A Delsarte–Yudin test of the cross-polytope in 9 dimensions as a ground state of 1/r on S⁸

N = 18 classical particles lie on the unit sphere in ℝ⁹, and r is the chord between two. The energy E sums 1/r over all 153 pairs, and E₀ is its minimum. The candidate is the vectors in ℝ⁹ with 1 entry ±1 and any others 0, normalized.

Bounds are rounded outwards (lower ones down, upper ones up).

A vector that shares j nonzero positions with a given one, i of them with the opposite sign, can be chosen in C(1, j) C(j, i) C(8, 1 − j) 2^(1 − j) ways, and the inner product is j − 2i.

With t = x·y = 1 − r²/2, a pair has f(t) = 1/(2 − 2t)^(1/2). The zonal polynomials of S⁸ are P₁ = t, P₂ = (9t² − 1)/8, P₃ = (11t³ − 3t)/8, P₄ = (143t⁴ − 66t² + 3)/80, … Decimals are calculated from unrounded values, and then rounded.
t | partners n | f | P₂ | P₃ | P₄
−1 | 1 | 0.5 | 1 | −1 | 1
0 | 16 | 0.70710678 | −1/8 | 0 | 3/80
So E/N = ½ Σ n f = 5.9068542. The candidate's structure factors S_k = 1 + Σ n P_k are S₁ = 0, S₂ = 0, S₃ = 0, S₄ = 13/5, so it's a 3-design. Any configuration's S_k are sums of squares, and for h = Σ c_k P_k,
2E/N = 18c₀ − h(1) + Σ n (f − h) + Σ_(k≥1) c_k S_k.
A bound needs h ≤ f and c₁, c₂, … ≥ 0.

Equality needs h to touch f at each of the candidate's values of t, tangentially except at −1. That takes degree 2, which the design's strength covers. The divided differences of f at −1, 0, 0 are
order 0: 0.5, 0.70710678, 0.70710678
order 1: 0.20710678, 0.35355339
order 2: 0.14644661
Newton's products expand as
t + 1 = 1 + P₁
(t + 1)t = 1/9 + P₁ + (8/9) P₂
So h = 0.72337863 + 0.35355339 P₁ + 0.13017476 P₂. The slack f − h = (t + 1)t² f⁽³⁾(ξ)/6 is nonnegative, like every derivative of f.

Hence E₀/N ≥ (18c₀ − h(1))/2 ≈ (18 × 0.72337863 − 1.2071068)/2. Both slack sums vanish exactly on the candidate, so it is a ground state, and 5.906854 ≤ E₀/N ≤ 5.906855. Newton's products have no negative coefficient on P₁, P₂, …, so the proof works for every f with nonnegative derivatives: the candidate is universally optimal in Cohn and Kumar's sense.

Lower degrees give 5.841 (degree 1, contacts at −0.059).